The scattering length of the potential e^(−r) − e^(−3r)/2 in the s wave, bounded by its Born series

In the continuum in three dimensions, H = −∇² + g v(r) (ħ = 1, mass ½), with v(r) = e^(−r) − e^(−3r)/2. At zero energy and ℓ = 0 the radial function R approaches 1 − a/r. How tightly do N Born terms confine a at g = 10 and g = −1.2, and what changes with v multiplied by e^(−r)?

Bounds are rounded outwards (lower ones down, upper ones up), as is the limit on the eigenvalues x, but coefficients in formulas go to the nearest. Percentages, except shares of μ, come from the printed numbers.

Expand r R = Σ(−g)ⁿfₙ from the free solution f₀ = r. Later orders are bounded and solve −fₙ₊₁″ = v fₙ with fₙ₊₁(0) = 0. Then a = m₀g − m₁g² + m₂g³ − …, with mₙ = fₙ₊₁(∞).

v f₀ = r e^(−r) − r e^(−3r)/2
f₁ = 53/27 − (2 + r)e^(−r) + (1/27 + r/18)e^(−3r)
m₀ = 53/27 ≈ 1.962963
v f₁ = 53e^(−r)/27 − (2 + r)e^(−2r) − 53e^(−3r)/54 + (28/27 + 5r/9)e^(−4r) − (1/54 + r/36)e^(−6r)
f₂ = 9217/7776 − 53e^(−r)/27 + (3/4 + r/4)e^(−2r) + 53e^(−3r)/486 − (71/864 + 5r/144)e^(−4r) + (1/1296 + r/1296)e^(−6r)
m₁ = 9217/7776 ≈ 1.185314
m₂ ≈ 0.7773295, m₃ ≈ 0.5155219, m₄ ≈ 0.3425242, m₅ ≈ 0.2276543, m₆ ≈ 0.1513162

These are moments of a positive measure μ on the eigenvalues x of the Birman–Schwinger kernel K = √v (−∇²)⁻¹ √v, and a = ∫ g dμ/(1 + gx). Here Tr K = 17/18 ≈ 0.94444 and Tr K² = 149/324 ≈ 0.45988, which exceeds each x², so 0 < x < 1/1.47. For g > −1.47, Jensen's inequality for dμ shows that (53g/27)/(1 + 9217g/15264) is below a for repulsion and above it for attraction. For x dμ it gives a ≤ 53g/27 − (9217g²/7776)/(1 + 0.655801g). For (1 − 1.47x)dμ, whose mean is (m₁ − 1.47m₂)/(m₀ − 1.47m₁) ≈ 0.193331, it gives a ≥ 0.308117g/(1 + 0.193331g) + 1.65485g/(1 + 100g/147). With m₀m₂ − m₁² ≈ 0.12090, m₀m₃ − m₁m₂ ≈ 0.090571 and m₁m₃ − m₂² ≈ 0.0068140, the two-point Gauss rule sharpens the first formula to (53g/27 + 0.285216g²)/(1 + 0.749138g + 0.0563605g²). Decimals are shown rounded, while these formulas, the Born sums and the bounds use unrounded ones. The tables use such rules for N moments, fixing nodes at the ends of the range as needed (Radau, Lobatto), and gaps are relative to a as found by direct integration.

At g = 10 the series diverges, its radius being below m₀/m₁ ≈ 1.656:
N | Born sum | lower | upper | gap
1 | 19.63 | 2.51 | 19.7 | 497%
2 | −98.90 | 2.78 | 4.44 | 48%
3 | 678.4 | 3.17 | 3.95 | 23%
4 | −4477 | 3.408 | 3.78 | 11%
5 | 29780 | 3.417 | 3.470 | 1.5%
6 | −197900 | 3.4551 | 3.468 | 0.37%
7 | 1315000 | 3.45537 | 3.45655 | 0.034%
Direct integration (uncertified) gives 3.45637, so the upper bound has 87% of the slack at N = 4.

At g = −1.2 the sector has no bound state, since 1.2 < 1.47:
N | Born sum | lower | upper | gap
1 | −2.356 | −12.9 | −2.3 | 99%
2 | −4.062 | −11.65 | −8.5 | 29%
3 | −5.406 | −11.30 | −10.36 | 8.8%
4 | −6.475 | −11.05 | −10.674 | 3.5%
5 | −7.327 | −10.727 | −10.68529 | 0.39%
6 | −8.007 | −10.6879 | −10.6857797 | 0.020%
7 | −8.549 | −10.685826 | −10.68578823 | 0.00035%
Direct integration (uncertified) gives −10.68578842, so the four-term sum misses by 39% and the Gauss rule by 0.11%.

With v multiplied by e^(−r):
v f₀ = r e^(−2r) − r e^(−4r)/2
f₁ = 15/64 − (1/4 + r/4)e^(−2r) + (1/64 + r/32)e^(−4r)
m₀ = 15/64 = 0.234375
v f₁ = 15e^(−2r)/64 − (47/128 + r/4)e^(−4r) + (9/64 + 5r/32)e^(−6r) − (1/128 + r/64)e^(−8r)
f₂ = 14599/442368 − 15e^(−2r)/256 + (63/2048 + r/64)e^(−4r) − (37/6912 + 5r/1152)e^(−6r) + (3/16384 + r/4096)e^(−8r)
m₁ = 14599/442368 ≈ 0.03300194
v f₂ = 14599e^(−2r)/442368 − 66439e^(−4r)/884736 + (123/2048 + r/64)e^(−6r) − (2293/110592 + 7r/576)e^(−8r) + (1265/442368 + 89r/36864)e^(−10r) − (3/32768 + r/8192)e^(−12r)
f₃ = 741887/147456000 − 14599e^(−2r)/1769472 + 66439e^(−4r)/14155776 − (401/221184 + r/2304)e^(−6r) + (2629/7077888 + 7r/36864)e^(−8r) − (7393/221184000 + 89r/3686400)e^(−10r) + (11/14155776 + r/1179648)e^(−12r)
m₂ = 741887/147456000 ≈ 0.005031243
m₃ ≈ 0.0007752319
Now Tr K = 7/32 = 0.21875 and Tr K² = 457/18432 ≈ 0.024794, so 0 < x < 1/6.3. For g > −6.3, 0.0383912g/(1 + 0.0493184g) + 0.195984g/(1 + 10g/63) ≤ a ≤ 15g/64 − (14599g²/442368)/(1 + 0.152453g). At g = 10 that is 1.014 ≤ a ≤ 1.037, around the integrated 1.02624, a gap of 2.2% instead of 23%. The Gauss rule (15g/64 + 0.00773262g²)/(1 + 0.173801g + 0.00300594g²) gives a ≥ 1.02580. Numerically, the largest x is 1/6.476 instead of 1/1.504, and its share of μ 90% instead of 89%.